Density-matrix bounds for hydrazine (H₂NNH₂) as the orbital space grows

The model geometry is C2, with these bond lengths in Å: N1–N2 1.40; N1–H1, N2–H3 1.02; N1–H2, N2–H4 1.01. Angles: H1–N1–N2 114°, H2–N1–N2 110°. Dihedrals: H1–N1–N2–H3 −32°, H2–N1–N2–H3 91°. H(M) is the Coulomb Hamiltonian of 10 electrons in the 5 highest filled orbitals of restricted Hartree–Fock/def2-SVP and the first M − 5 of their MP2 natural virtual orbitals, with 4 inner orbitals (2 a, 2 b) kept full. This finite model is defined by its integrals in double precision, and its lower bounds say nothing about the continuum.

Orbitals (C2 labels; main atomic weights; outer means beyond the valence shells):
1 (a): mixed; N 2p 69%, H1/H3 1s 26%
2 (b): mixed; N 2p 66%, H2/H4 1s 17%
3 (a): σ(N–N, N–H); N 2p 75%, H2/H4 1s 23%
4 (b): mixed; N 2p 82%, H1/H3 1s 10%
5 (a): mixed; N 2p 86%
6 (b): σ*(N1–N2); N 2p 82%, N 2s 10%
7 (b): σ*(N–H); N 2p 36%, H1/H3 1s 32%, non-valence 16%
8 (a): σ*(N–H); N 2p 37%, H1/H3 1s 26%, non-valence 12%
9 (a), 10 (b): outer N p
11 (a): partly outer

E(M) is its lowest singlet eigenvalue, in millihartree (mEh) from the Hartree–Fock determinant Φ, at −111.0929 hartree. How tight are the lower bounds at M = 6, 8, 10 and 11, and does a bound for one space hold in the next?

Energy bounds are rounded outwards (lower ones down, upper ones up), and the tabulated MP2, CCSD and CCSD(T) energies towards E. The gaps and percentages that follow come from the printed numbers, and are rounded up where marked ≤.

⟨H⟩ is linear in the one- and two-electron density matrices (the moments), so its minimum under conditions that every state obeys is a lower bound, here certified in interval arithmetic. The minimizing moments are called the optimum. With annihilators a, occupations n = a†a and their total N, ⟨B†B⟩ ≥ 0 for any linear combination B of monomials aa (D), a†a† (Q) or a†a (G). For aaa (T1) or a†aa (T2), the three-electron terms cancel in ⟨B†B + BB†⟩ ≥ 0. The moments are spin-invariant, and obey the sum rules ⟨X(N − 10)⟩ = ⟨XS_z⟩ = 0 for X = 1 or a†a.

The MP2 occupations of orbitals 6 to 11 are 0.019, 0.016, 0.016, 0.013, 0.013, 0.0092. Full CI gives the trial states Ψ, which are numerically exact.
M | determinants | totally symmetric singlet functions | distinct moments | E ≤
6 | C(6,5)² = 36 | 12 | 201 | −12.8203
8 | C(8,5)² = 3,136 | 600 | 580 | −45.9100
10 | C(10,5)² = 63,504 | 9,752 | 1,355 | −98.138
11 | C(11,5)² = 213,444 | 30,592 | 1,957 | −113.89

Lower bounds, each with its gap over the correlation energy −E(M) and its seconds (– was not run):
M | DQ | DQG | DQG+T1 | DQG+T1+T2
6 | −12.8204 (≤ 0.00079%, 0.04) | −12.8204 (≤ 0.00079%, 0.07) | −12.8204 (≤ 0.00079%, 0.1) | −12.8204 (≤ 0.00079%, 0.6)
8 | −217.3 (373%, 0.2) | −51.31 (12%, 0.3) | −49.31 (7.4%, 0.8) | −46.0257 (0.25%, 6.3)
10 | −1202 (1125%, 1.3) | −108.07 (10%, 2.1) | −101.76 (3.7%, 5.2) | −98.402 (0.27%, 42)
11 | −1511 (1227%, 2.5) | −129.25 (13%, 3.0) | −120.65 (5.9%, 7.3) | –
At M = 6 there are only two holes, for which Q is exact.

At M = 8 (moments are uncertified), the DQG optimum violates T1, for example on orbitals 1, 2 [mixed], 3 [σ(N–N, N–H)], 4, 5 [mixed], 6 [σ*(N1–N2)] and 8 [σ*(N–H)]. Take B₁ = a₅↑a₄↑a₃↑, B₂ = a₅↑a₃↑a₂↑, B₃ = a₈↑a₆↑a₁↑ and B₄ = a₈↑a₆↑a₅↑, with {B₁†, B₃} = {B₂†, B₃} = 0 (braces are anticommutators).
rounded mean of | Ψ | DQG
{B₁†, B₁} = n₃↑n₄↑n₅↑ + (1−n₃↑)(1−n₄↑)(1−n₅↑) = 1 − n₃↑ − n₄↑ − n₅↑ + n₃↑n₄↑ + n₃↑n₅↑ + n₄↑n₅↑ | 0.987171 | 0.986888
{B₂†, B₂} = n₂↑n₃↑n₅↑ + (1−n₂↑)(1−n₃↑)(1−n₅↑) | 0.986432 | 0.985639
{B₃†, B₃} = n₁↑n₆↑n₈↑ + (1−n₁↑)(1−n₆↑)(1−n₈↑) | 0.001970 | 0.002181
{B₄†, B₄} = n₅↑n₆↑n₈↑ + (1−n₅↑)(1−n₆↑)(1−n₈↑) | 0.000836 | 0.000753
{B₁†, B₂} = −[n₃↑n₅↑ − (1−n₃↑)(1−n₅↑)]a†₄↑a₂↑ = (1 − n₃↑ − n₅↑)a†₄↑a₂↑ | 0.000816 | 0.000786
{B₁†, B₄} = [n₅↑ + (1−n₅↑)]a†₃↑a†₄↑a₈↑a₆↑ = a†₃↑a†₄↑a₈↑a₆↑ | −0.009716 | −0.013095
{B₂†, B₄} = [n₅↑ + (1−n₅↑)]a†₂↑a†₃↑a₈↑a₆↑ = a†₂↑a†₃↑a₈↑a₆↑ | −0.014664 | −0.012879
{B₃†, B₄} = [n₆↑n₈↑ − (1−n₆↑)(1−n₈↑)]a†₁↑a₅↑ = −(1 − n₆↑ − n₈↑)a†₁↑a₅↑ | 0.000468 | 0.001007
For B = B₁ + B₂ − 28B₃ + 61B₄, the last column gives ⟨B†B + BB†⟩ = 0.986888 + 0.985639 + 784×0.002181 + 3721×0.000753 + 2×0.000786 − 122×0.013095 − 122×0.012879 − 3416×0.001007 = −0.122824, against 2.057423 in Ψ. Alone, this 4×4 block gains next to nothing.

At M = 8, the DQG optimum violates T2, for example on orbitals 2, 4 [mixed] and 7 [σ*(N–H)]. Take B₁ = a†₇↓a₄↑a₂↑ and B₂ = a†₄↓a₇↑a₄↑.
rounded mean of | Ψ | DQG
{B₁†, B₁} = n₂↑n₄↑(1−n₇↓) + (1−n₂↑)(1−n₄↑)n₇↓ = n₇↓ + n₂↑n₄↑ − n₂↑n₇↓ − n₄↑n₇↓ | 0.98860 | 0.98952
{B₂†, B₂} = n₄↑(1−n₄↓)n₇↑ + (1−n₄↑)n₄↓(1−n₇↑) | 0.00087 | −0.00006
{B₁†, B₂} = [n₄↑ + (1−n₄↑)]a†₂↑a†₄↓a₇↓a₇↑ = a†₂↑a†₄↓a₇↓a₇↑ | −0.01656 | −0.01558
The last column's −0.00006 for B₂ is already impossible, and the cross term makes it worse. For B = B₁ + 38B₂, ⟨B†B + BB†⟩ = 0.98952 − 1444×0.00006 − 76×0.01558 = −0.28120, against 0.98632 in Ψ. Alone, this 2×2 block gains next to nothing.

At M = 10, the DQG optimum violates T1, for example on orbitals 1 [mixed], 3 [σ(N–N, N–H)], 6 [σ*(N1–N2)] and 7 [σ*(N–H)]. Take B₁ = a₇↑a₆↑a₁↑ and B₂ = a₇↑a₆↑a₃↑.
rounded mean of | Ψ | DQG
{B₁†, B₁} = n₁↑n₆↑n₇↑ + (1−n₁↑)(1−n₆↑)(1−n₇↑) = 1 − n₁↑ − n₆↑ − n₇↑ + n₁↑n₆↑ + n₁↑n₇↑ + n₆↑n₇↑ | 0.0040 | 0.0037
{B₂†, B₂} = n₃↑n₆↑n₇↑ + (1−n₃↑)(1−n₆↑)(1−n₇↑) | 0.0011 | −0.0001
{B₁†, B₂} = [n₆↑n₇↑ − (1−n₆↑)(1−n₇↑)]a†₁↑a₃↑ = −(1 − n₆↑ − n₇↑)a†₁↑a₃↑ | 0.0015 | 0.0016
The last column's −0.0001 for B₂ is already impossible, and the cross term makes it worse. For B = B₁ − 2B₂, ⟨B†B + BB†⟩ = 0.0037 − 4×0.0001 − 4×0.0016 = −0.0031, against 0.0024 in Ψ. Alone, this 2×2 block gains next to nothing.

At M = 10, the DQG optimum violates T2, for example on orbitals 1 [mixed], 3 [σ(N–N, N–H)] and 6 [σ*(N1–N2)]. Take B₁ = a†₁↓a₆↑a₁↑ and B₂ = a†₁↓a₆↑a₃↑.
rounded mean of | Ψ | DQG
{B₁†, B₁} = n₁↑(1−n₁↓)n₆↑ + (1−n₁↑)n₁↓(1−n₆↑) = n₁↓ − n₁↑n₁↓ + n₁↑n₆↑ − n₁↓n₆↑ | 0.00548 | 0.00419
{B₂†, B₂} = (1−n₁↓)n₃↑n₆↑ + n₁↓(1−n₃↑)(1−n₆↑) | 0.00222 | 0.00194
{B₁†, B₂} = [(1−n₁↓)n₆↑ − n₁↓(1−n₆↑)]a†₁↑a₃↑ = −(n₁↓ − n₆↑)a†₁↑a₃↑ | 0.00266 | 0.00341
In the last column the cross term's size exceeds the Cauchy–Schwarz limit √(0.00419×0.00194) = 0.00285. For B = B₁ − B₂, ⟨B†B + BB†⟩ = 0.00419 + 0.00194 − 2×0.00341 = −0.00069, against 0.00238 in Ψ. Alone, this 2×2 block gains next to nothing.

The best bounds enclose the fall in E at each step. The last two columns name the first trial state that lies below the smaller space's lower bound.
step | at least | at most | undercuts DQG | undercuts DQ
6 → 8 | −12.8204 − (−45.9100) = 33.0896 | −12.8203 − (−46.0257) = 33.2054 | M = 8 | M = 8
8 → 10 | −46.0257 − (−98.138) = 52.1123 | −45.9100 − (−98.402) = 52.492 | M = 10 | none here
10 → 11 | −98.402 − (−113.89) = 15.488 | −98.138 − (−120.65) = 22.512 | M = 11 | none here
So a bound does not carry over: the best one for M = 6, 8 or 10 is provably false in the next space.

Floating-point approximations, and the side of E(M) on which the bounds put them:
M | MP2 | CCSD | CCSD(T)
6 | −9.1 above | −12.8204 undecided | −12.8204 undecided
8 | −37.1 above | −45.63 above | −45.864 above
10 | −84.6 above | −97.63 above | −97.90 above
11 | −101.0 above | −113.00 above | −113.60 above
With all 39 virtual orbitals, MP2 gives −223.5.